Consistent marginals for the spin-½ XYZ chain with off-diagonal exchange

Each site n ∈ ℤ has a spin Sₙ of length ½ (ħ = 1), and

H = Σₙ [−SˣₙSˣₙ₊₁ − 0.5 SʸₙSʸₙ₊₁ − 0.4 SᶻₙSᶻₙ₊₁ + 0.25 (SᶻₙSˣₙ₊₁ + SˣₙSᶻₙ₊₁)].

Bound the ground-state energy per site, e, by requiring a cluster's density matrix to look translation invariant.

Gaps and percentages come from the printed, rounded numbers.

On S₁…S₄, sharing each term equally among its copies gives

K = −(1/3) (Sˣ₁Sˣ₂ + Sˣ₂Sˣ₃ + Sˣ₃Sˣ₄) − (1/6) (Sʸ₁Sʸ₂ + Sʸ₂Sʸ₃ + Sʸ₃Sʸ₄) − (2/15) (Sᶻ₁Sᶻ₂ + Sᶻ₂Sᶻ₃ + Sᶻ₃Sᶻ₄) + (1/12) (Sᶻ₁Sˣ₂ + Sˣ₁Sᶻ₂ + Sᶻ₂Sˣ₃ + Sˣ₂Sᶻ₃ + Sᶻ₃Sˣ₄ + Sˣ₃Sᶻ₄),

whose translates add up to H. The lowest of the 16 levels of K is −0.27928. So e ≥ −0.27928 (bounds are verified and rounded outwards). Averaged over translations, the true state has the same reduced density matrix (marginal) on S₁S₂S₃ and S₂S₃S₄, and minimizing ⟨K⟩ under that condition raises the bound to −0.27736. To see what matters, each row below requires one more operator to have the same mean on all its copies in the cluster. Each was picked for its gain and simplicity, from up to 13 tried at that step. Any last rows that gained almost nothing are left out.

operator | copies' means in the previous optimal density matrix | e ≥ | part of the full gain so far
SʸₙSʸₙ₊₁ | 0.088, 0.030, 0.088 | −0.27736 | 100%

The multipliers of these conditions add terms that cancel between translates. Rounded, they give the certificate

K′ = −0.25 Sˣ₁Sˣ₂ − 0.5 Sˣ₂Sˣ₃ − 0.25 Sˣ₃Sˣ₄ − 0.125 Sʸ₁Sʸ₂ − 0.25 Sʸ₂Sʸ₃ − 0.125 Sʸ₃Sʸ₄ − 0.1 Sᶻ₁Sᶻ₂ − 0.2 Sᶻ₂Sᶻ₃ − 0.1 Sᶻ₃Sᶻ₄ + 0.0625 (Sᶻ₁Sˣ₂ + Sˣ₁Sᶻ₂) + 0.125 (Sᶻ₂Sˣ₃ + Sˣ₂Sᶻ₃) + 0.0625 (Sᶻ₃Sˣ₄ + Sˣ₃Sᶻ₄).

The lowest of the 16 levels of K′ is −0.277352. So e ≥ −0.27736.

On S₁…S₅, equal shares give −0.276029, and equal marginals on S₁…S₄ and S₂…S₅ give −0.275103.

operator | copies' means in the previous optimal density matrix | e ≥ | part of the full gain so far
SʸₙSʸₙ₊₁ | 0.047, 0.026, 0.026, 0.047 | −0.275675 | 38%

Rounded, the multipliers of these conditions give

K″ = −0.25 Sˣ₁Sˣ₂ − 0.25 Sˣ₂Sˣ₃ − 0.25 Sˣ₃Sˣ₄ − 0.25 Sˣ₄Sˣ₅ − 0.11 Sʸ₁Sʸ₂ − 0.14 Sʸ₂Sʸ₃ − 0.14 Sʸ₃Sʸ₄ − 0.11 Sʸ₄Sʸ₅ − 0.1 Sᶻ₁Sᶻ₂ − 0.1 Sᶻ₂Sᶻ₃ − 0.1 Sᶻ₃Sᶻ₄ − 0.1 Sᶻ₄Sᶻ₅ + 0.06 (Sᶻ₁Sˣ₂ + Sˣ₁Sᶻ₂) + 0.065 (Sᶻ₂Sˣ₃ + Sˣ₂Sᶻ₃) + 0.065 (Sᶻ₃Sˣ₄ + Sˣ₃Sᶻ₄) + 0.06 (Sᶻ₄Sˣ₅ + Sˣ₄Sᶻ₅).

The lowest of the 32 levels of K″ is −0.275675. So e ≥ −0.275675. The full −0.275103 uses all the conditions, in a separate certificate.

Matrix-product states of bond dimension χ give e ≤ −0.274858 (χ = 2) and −0.274864 (χ = 4 to 32). The best product state found has −0.272628, so the correlation energy is about 0.002236. The table's three lower bounds impose no condition, equal means for the terms of H, and equal marginals. The gap from the third to −0.274864 is given relative to the correlation energy.

cluster | states | no condition | terms of H | marginals | gap | time
S₁S₂ | 4 | −0.321 | −0.321 | −0.321 | 21× | 0.02 s
S₁S₂S₃ | 8 | −0.27736 | −0.27736 | −0.27736 | 112% | 0.02 s
S₁…S₄ | 16 | −0.27928 | −0.27736 | −0.27736 | 112% | 0.03 s
S₁…S₅ | 32 | −0.276029 | −0.27511 | −0.275103 | 11% | 0.04 s
S₁…S₆ | 64 | −0.2762 | −0.275103 | −0.275103 | 11% | 0.2 s
S₁…S₇ | 128 | −0.27564 | −0.274894 | −0.274893 | 1.3% | 2 s

Hence −0.274893 ≤ e ≤ −0.274864. The lower bound comes from the marginals on S₁…S₇, by a separate certificate that is not printed.

uncertified mean | optimum on 4 spins | on 7 | trial state
SˣₙSˣₙ₊₁ | 0.211 | 0.216 | 0.216
SʸₙSʸₙ₊₁ | 0.050 | 0.024 | 0.024
SᶻₙSᶻₙ₊₁ | −0.013 | 0.008 | 0.008
SᶻₙSˣₙ₊₁ + SˣₙSᶻₙ₊₁ | −0.186 | −0.174 | −0.173

The optimum has entropy under 0.01 bits on S₁…S₄ but 1.00 on S₁S₂S₃, a drop that no translation-invariant state can have. On S₁…S₇ the drop is 0.038 bits.

With coefficient g on O = SᶻₙSˣₙ₊₁ + SˣₙSᶻₙ₊₁, equal marginals within S₁…S₆ and freshly optimized trial states with χ ≤ 16 give:

g | e ≥ | e ≤ | product state | gap | ⟨O⟩ at the optimum | in the trial state
0.125 | −0.257391 | −0.257302 | −0.256250 | 8.5% | −0.103 | −0.102
0.25 | −0.275103 | −0.274864 | −0.272628 | 11% | −0.175 | −0.173
0.375 | −0.29998 | −0.29940 | −0.29506 | 13% | −0.219 | −0.216
0.5 | −0.3293 | −0.3280 | −0.3208 | 18% | −0.246 | −0.241
0.75 | −0.3950 | −0.3922 | −0.3769 | 18% | −0.276 | −0.268